One electron on the bare nuclei of C₃HFN₂ (SMILES N#CC(F)C#N)

The 7 nuclei of C₃HFN₂ are fixed by this idealized Z-matrix, in bohr and degrees:
N1
C2 N1 2.2
C3 C2 2.77 N1 180
F4 C3 2.58 C2 108.7
C5 C3 2.77 C2 113.2 F4 121
N6 C5 2.2 C3 180
H7 C3 2.07 C2 109.7 F4 −116
One nonrelativistic electron in ℝ³ has H = −½Δ − Σ Zᵢ/rᵢ in atomic units. We enclose the deepest levels of this ion, C₃HFN₂⁴¹⁺.

Bounds are rounded outwards (lower ones down, upper ones up). Percentages come from the printed numbers.

Near a nucleus Z, the other 6 attract by Φ + U₁ + U₂ + …, where the multipole Uₗ has the angular mean square (Mₗrˡ)²/(2l+1), so M₁ is the field. Its 1s level should be near e = −Z²/2 − Φ. Distances are shown rounded, but all sums use them unrounded.
N1: Φ = 6/2.2 + 6/4.97 + 9/6.29 + 6/6.57 + 7/8.30 + 1/5.99 ≈ 7.288, so e ≈ −31.788. The fields, 1.2 from C2, 0.24 from C3, 0.23 from F4, 0.14 from C5 and 2 more, combine to M₁ = 1.93; M₂ = 0.668 and M₃ = 0.272.
C2: Φ = 7/2.2 + 6/2.77 + 9/4.35 + 6/4.63 + 7/6.57 + 1/3.98 ≈ 10.031, so e ≈ −28.031. The fields, 1.4 from N1, 0.78 from C3, 0.48 from F4, 0.28 from C5 and 2 more, combine to M₁ = 0.269; M₂ = 1.05 and M₃ = 0.190.
C3: Φ = 2×7/4.97 + 2×6/2.77 + 9/2.58 + 1/2.07 ≈ 11.120, so e ≈ −29.120. The fields, 1.4 from F4, 0.78 from C2, 0.78 from C5, 0.28 from N1 and 2 more, combine to M₁ = 0.945; M₂ = 0.340 and M₃ = 0.369.
F4: Φ = 2×7/6.29 + 2×6/4.35 + 6/2.58 + 1/3.74 ≈ 7.577, so e ≈ −48.077. The fields, 0.90 from C3, 0.32 from C2, 0.32 from C5, 0.18 from N1 and 2 more, combine to M₁ = 1.72; M₂ = 0.442 and M₃ = 0.138.
C5: Φ = 7/6.57 + 6/4.63 + 6/2.77 + 9/4.35 + 7/2.2 + 1/3.98 ≈ 10.030, so e ≈ −28.030. The fields, 1.4 from N6, 0.78 from C3, 0.48 from F4, 0.28 from C2 and 2 more, combine to M₁ = 0.268; M₂ = 1.05 and M₃ = 0.190.
N6: Φ = 7/8.30 + 6/6.57 + 6/4.97 + 9/6.29 + 6/2.2 + 1/5.996 ≈ 7.287, so e ≈ −31.787. The fields, 1.2 from C5, 0.24 from C3, 0.23 from F4, 0.14 from C2 and 2 more, combine to M₁ = 1.93; M₂ = 0.668 and M₃ = 0.272.

Cutting space into disjoint balls and their exterior, with Neumann conditions, lowers every level. For a nucleus alone in a ball of radius d, the slopes of hydrogen's regular s and p solutions at Zd give floors, in units of Z²: F (d = 1.2) has its first two levels above −0.501×81 and −0.136×81; N (d = 0.8) has its first two levels above −0.503×49 and −0.181×49; C (d = 0.9) has its first two levels above −0.504×36 and −0.183×36; H (d = 0.6) has no level under −2.557. In C3's ball the others attract by at most Σ Z/(distance − 0.9) ≈ 2×7/4.07 + 2×6/1.87 + 9/1.68 + 1/1.17, which rounds up to 16.1. The exterior's potential is harmonic, so it is lowest on some ball's surface. For each ball, here are that attraction, the floors under its first two levels, and the floor under the potential on its surface.
ball | others | first | second | surface
N1, N6 | 9.6 | −34.3 | −18.5 | −18.4
C2, C5 | 14.4 | −32.6 | −21.0 | −21.1
C3 | 16.1 | −34.3 | −22.7 | −22.8
F4 | 11.4 | −52.0 | −22.5 | −18.9
H7 | 13.1 | −15.7 | – | −14.8
So at most 6 levels lie under ρ = −22.8, set by C3's surface, and the ground energy is at least −52, against −882 for the united atom.

With that count, Temple's lower bound lies about σ²/(−22.8 − e) under the energy of a trial function with variance σ². A plain 1s has σ² ≈ M₁²/Z² + 9M₂²/2Z⁴ + 45M₃²/Z⁶. The factor 1 + Σ Uₗ(1/(lZ²) + r/((l+1)Z)), over l ≤ L, cancels those multipoles and gains about 9M₁²/4Z⁴ + 15M₂²/2Z⁶ + 525M₃²/8Z⁸.
N1: σ² ≈ 1.93²/49 + 0.668²/534 + 0.272²/2614 ≈ 0.077, and with every remainder bounded it is at most 0.078, costing 0.078/8.99 = 0.0087. Polarizing gains 0.0035 + 2.8×10⁻⁵ + 8.4×10⁻⁷, and leaves σ² ≤ 0.0014, 0.00016, 0.00012 for L = 1, 2, 3.
C2: σ² ≈ 0.269²/36 + 1.05²/288 + 0.190²/1037 ≈ 0.0059, and with every remainder bounded it is at most 0.0061, costing 0.0061/5.23 = 0.0012. Polarizing gains 0.00013 + 0.00018 + 1.4×10⁻⁶, and leaves σ² ≤ 0.0041, 8.3×10⁻⁵, 4.5×10⁻⁵ for L = 1, 2, 3.
C3: σ² ≈ 0.945²/36 + 0.340²/288 + 0.369²/1037 ≈ 0.025, and with every remainder bounded it is at most 0.026, costing 0.026/6.32 = 0.0041. Polarizing gains 0.0016 + 1.9×10⁻⁵ + 5.3×10⁻⁶, and leaves σ² ≤ 0.00057, 0.00021, 4.0×10⁻⁵ for L = 1, 2, 3.
F4: σ² ≈ 1.72²/81 + 0.442²/1458 + 0.138²/11810 ≈ 0.037, and with every remainder bounded it is at most 0.037, costing 0.037/25.3 = 0.0015. Polarizing gains 0.0010 + 2.8×10⁻⁶ + 2.9×10⁻⁸, and leaves σ² ≤ 0.00019, 1.1×10⁻⁵, 7.9×10⁻⁶ for L = 1, 2, 3.
C5: σ² ≈ 0.268²/36 + 1.05²/288 + 0.190²/1037 ≈ 0.0059, and with every remainder bounded it is at most 0.0061, costing 0.0061/5.23 = 0.0012. Polarizing gains 0.00012 + 0.00018 + 1.4×10⁻⁶, and leaves σ² ≤ 0.0041, 8.3×10⁻⁵, 4.5×10⁻⁵ for L = 1, 2, 3.
N6: σ² ≈ 1.93²/49 + 0.668²/534 + 0.272²/2614 ≈ 0.077, and with every remainder bounded it is at most 0.078, costing 0.078/8.99 = 0.0087. Polarizing gains 0.0035 + 2.8×10⁻⁵ + 8.4×10⁻⁷, and leaves σ² ≤ 0.0014, 0.00016, 0.00012 for L = 1, 2, 3.

Lehmann's method treats the 6 functions together: if (H−λ)(H−ρ) is negative on the span of m of them, m levels lie between λ and ρ. Terms between sites are bounded by Cauchy–Schwarz. This and Ritz's upper bounds take 0.7 s of interval arithmetic. The table has each level's enclosure without polarization, its widths before rounding as L grows, and the best enclosure.
level | near | L=0 | widths at L=1, 2, 3 | best | width/Φ
1 | F4 | [−48.0781, −48.0766] | 7×10⁻⁶, 4×10⁻⁷, 3×10⁻⁷ | [−48.0776349, −48.0776345] | 5×10⁻⁶%
2 | N1 | [−31.7968, −31.7881] | 0.0002, 2×10⁻⁵, 1×10⁻⁵ | [−31.79169, −31.79167] | 0.0003%
3 | N6 | [−31.7961, −31.7873] | 0.0002, 2×10⁻⁵, 1×10⁻⁵ | [−31.79094, −31.79092] | 0.0003%
4 | C3 | [−29.1246, −29.1204] | 9×10⁻⁵, 3×10⁻⁵, 7×10⁻⁶ | [−29.122072, −29.122064] | 7×10⁻⁵%
5 | C2 | [−28.0321, −28.0308] | 0.0008, 2×10⁻⁵, 1×10⁻⁵ | [−28.03118, −28.03116] | 0.0002%
6 | C5 | [−28.0308, −28.0295] | 0.0008, 2×10⁻⁵, 1×10⁻⁵ | [−28.02990, −28.02987] | 0.0003%

Only the rounding of the Z-matrix makes Φ differ within {N1, N6} and {C2, C5}, which symmetry would make equivalent. The C levels spread over at least 1.09, from C3 up to C5. To more digits N6's e is in [−31.7873660, −31.7873659], so level 3 lies between 0.00355 and 0.00358 below it. The balls' −52 was 8.2% too low.